Choosing moments to bound the energy of a C₉H₇ anion with one triangle and one pentagon in the Hubbard model

The neutral parent is C₉H₇, with the SMILES [CH2]C(=C)C1=CC2=CC2=C1. Its nine carbons, numbered in that order, have one π orbital each, and the 10 bonds are 1–2–3, 4–5–6–7–8–9, 2–4, 4–9 and 6–8. The Hamiltonian is H = −t Σ hᵢⱼ + U Σ nᵢ↑nᵢ↓, where hᵢⱼ = Σσ (c†ᵢσ cⱼσ + h.c.) hops along a bond. Here t = 1 and U = 2, so energies are in units of t.

E₀ is the lowest energy of this finite lattice model with 10 π electrons. Which of nine families of constraints raise a lower bound on it most cheaply?

Bounds are rounded outwards (lower ones down, upper ones up). Unless stated otherwise, gaps and percentages come from the printed numbers.

The Hückel levels are −2.494, −1.809, −0.868, −0.618, 0, 0.719, 1.354, 1.618 and 2.098, so 10 free electrons close a shell below a gap of 0.719, at a total of −11.58. With the interaction, the best determinant found, which breaks spin symmetry with |n↑ − n↓| up to 0.45, gives E₀ ≤ −5.82387, and a Lanczos vector of spin 0 over 15,876 determinants gives E₀ ≤ −6.33135. Their difference, 0.50748, serves as the correlation energy.

A ground state makes the matrix ⟨A†B⟩ positive semidefinite for A, B in any list of operators, and has ⟨A†(Σnᵢ − 10)⟩ = 0, so the least ⟨H⟩ under these conditions is a lower bound. The first list has 1, cᵢσ, nᵢ, nᵢ↑nᵢ↓, cᵢ↑cᵢ↓, the spins Sᵢ and their adjoints. Averaging over spin rotations and the four permutations of the atoms that preserve H leaves 142 unknown moments, and the bound is −9.33684. No state has the optimal moments found. They make atom 2 empty, single and double with probabilities p₀ = 0.000, p₁ = 1.000 and p₂ = 0.000, for which Cauchy–Schwarz limits √(⟨h₁₂⟩² + ⟨h₂₃⟩² + ⟨h₂₄⟩²) to √(8p₁)(√p₀ + √p₂) = 0.00, yet they have √(1.301² + 1.301² + 0.745²) = 1.99.

At atom 2 the equations of motion are
  [c₂↑, H] = −c₁↑ − c₃↑ − c₄↑ + 2n₂↓c₂↑,
  [n₂↓c₂↑, H] = 2n₂↓c₂↑ − (n₂↓c₁↑ − S⁻₂c₁↓ + c†₁↓c₂↑c₂↓) − (n₂↓c₃↑ − S⁻₂c₃↓ + c†₃↓c₂↑c₂↓) − (n₂↓c₄↑ − S⁻₂c₄↓ + c†₄↓c₂↑c₂↓).
They suggest some of these nine candidates, each taken together with adjoints, spin-rotated images and i ↔ j:
- Hubbard operators: nᵢ↓cᵢ↑ on the 9 atoms
- bond hops: c†ᵢσ cⱼσ′ on the 10 bonds
- bond pairs: cᵢσ cⱼσ′ on the 10 bonds
- spin-dressed electrons: Sᶻᵢcⱼ↑ + S⁻ᵢcⱼ↓ on the 10 bonds
- pair-dressed holes: c†ⱼ↓cᵢ↑cᵢ↓ on the 10 bonds
- electron triples: cᵢ↑cᵢ↓cⱼ↑ on the 10 bonds
- exchange operators: Sᵢ·Sⱼ on the 10 bonds
- distant spin dressings: Sᶻᵢcₖ↑ + S⁻ᵢcₖ↓ on the 12 pairs i, k two bonds apart
- three-site operators: the spin-½ parts of c†cc, one factor per atom, on the 13 connected triples

Each round tries every candidate left. The table gives the share of the remaining gap that it closes, and in brackets the moments that it adds. Of those that close at least 2% and a third of the round's largest share, the best per added moment is kept. A row ends when its family is kept. We stop after six rounds. Figures for sets whose bounds aren't printed use unrounded values.

candidate | round 1 | round 2 | round 3 | round 4 | round 5 | round 6
Hubbard operators | 81% (54)
bond hops | 75% (178) | 19% (167) | 7% (144) | 1% (118) | 11% (100) | 2% (100)
bond pairs | 36% (85) | 0% (74) | 0% (65) | 0% (65) | 17% (42) | 1% (42)
spin-dressed electrons | 0% (151) | 66% (191)
pair-dressed holes | 47% (139) | 10% (188) | 17% (283) | 16% (380)
electron triples | 0% (115) | 0% (103) | <0.1% (94) | 0% (94) | 19% (47)
exchange operators | 0% (84) | 0% (84) | <0.1% (82) | <0.1% (66) | 1% (66) | 0% (66)
distant spin dressings | 0% (189) | 34% (230) | 41% (349)
three-site operators | 0% (997) | 16% (1204) | 37% (1570) | 45% (1897) | 54% (2029) | 55% (2021)

round | added | moments | largest block | seconds for the kept set | E₀ ≥ | gap/correlation energy
1 | Hubbard operators | 196 | 12 | 0.08 | −6.91101 | 114%
2 | spin-dressed electrons | 387 | 23 | 0.2 | −6.52808 | 39%
3 | distant spin dressings | 736 | 35 | 1.2 | −6.44753 | 23%
4 | pair-dressed holes | 1116 | 46 | 2.4 | −6.42837 | 19%
5 | electron triples | 1163 | 46 | 2.0 | −6.40987 | 15%
6 | three-site operators | 3184 | 85 | 34 | −6.36664 | 7.0%

The spin-dressed electrons work together with the Hubbard operators: they raise the bound by under 0.001 in round 1, but by 0.38293 in round 2. Once the Hubbard operators are in, the gain from bond hops falls from 2.252 to 0.110. Leaving one family out of the final set multiplies its gap by 8.4 (Hubbard operators), 4.4 (spin-dressed electrons), 1.98 (distant spin dressings), 1.74 (pair-dressed holes), 1.27 (electron triples) and 2.2 (three-site operators).

Here are some uncertified moments of the optima found, beside the symmetry-averaged trial state's. Spin correlations are left out where the energy needn't fix them yet.

moment | round 1 | round 2 | round 6 | trial state
⟨n₁⟩ | 1.123 | 1.181 | 1.299 | 1.382
⟨n₂⟩ | 1.126 | 1.130 | 1.134 | 1.149
⟨n₄⟩ | 1.133 | 1.097 | 1.057 | 1.026
⟨n₅⟩ | 1.180 | 1.171 | 1.160 | 1.151
⟨n₆⟩ | 1.050 | 1.026 | 0.988 | 0.962
⟨n₇⟩ | 1.036 | 1.018 | 0.914 | 0.836
⟨n₁↑n₁↓⟩ | 0.159 | 0.227 | 0.336 | 0.411
⟨n₂↑n₂↓⟩ | 0.268 | 0.265 | 0.275 | 0.288
⟨n₄↑n₄↓⟩ | 0.239 | 0.233 | 0.218 | 0.209
⟨n₅↑n₅↓⟩ | 0.264 | 0.272 | 0.272 | 0.271
⟨n₆↑n₆↓⟩ | 0.186 | 0.193 | 0.183 | 0.174
⟨n₇↑n₇↓⟩ | 0.114 | 0.155 | 0.132 | 0.113
⟨h₁₂⟩ | 1.238 | 1.196 | 1.187 | 1.211
⟨h₂₄⟩ | 0.730 | 0.772 | 0.770 | 0.731
⟨h₄₅⟩ | 1.120 | 1.109 | 1.135 | 1.173
⟨h₅₆⟩ | 1.237 | 1.285 | 1.273 | 1.253
⟨h₆₇⟩ | 0.965 | 0.979 | 1.105 | 1.210
⟨h₆₈⟩ | 0.740 | 0.689 | 0.611 | 0.547
⟨S₁·S₂⟩ | – | −0.226 | −0.186 | −0.179
⟨S₂·S₄⟩ | – | −0.096 | −0.074 | −0.067
⟨S₄·S₅⟩ | – | −0.186 | −0.184 | −0.194
⟨S₅·S₆⟩ | – | −0.252 | −0.235 | −0.223
⟨S₆·S₇⟩ | – | −0.147 | −0.178 | −0.208
⟨S₆·S₈⟩ | – | −0.067 | −0.027 | −0.009

With the multipliers checked in interval arithmetic, the families kept give −6.36664 ≤ E₀ ≤ −6.33135. For other values of U, here is the bracket with the first list and Hubbard operators, and the share of it that one more family closes.

U | 1 | 4 | 8 | 16
E₀ ≤ | −8.804 | −2.533 | 3.155 | 12.298
E₀ ≥ | −8.937 | −3.629 | 1.613 | 10.503
bond hops | 18% | 15% | 10% | 6%
bond pairs | 0% | 0% | 0% | 0%
spin-dressed electrons | 74% | 59% | 60% | 61%
pair-dressed holes | 26% | 6% | 5% | 3%
electron triples | 0% | 0% | 0% | 0%
exchange operators | 0% | 0% | 0% | 0%
distant spin dressings | 41% | 28% | 29% | 27%
three-site operators | 35% | 9% | 6% | 4%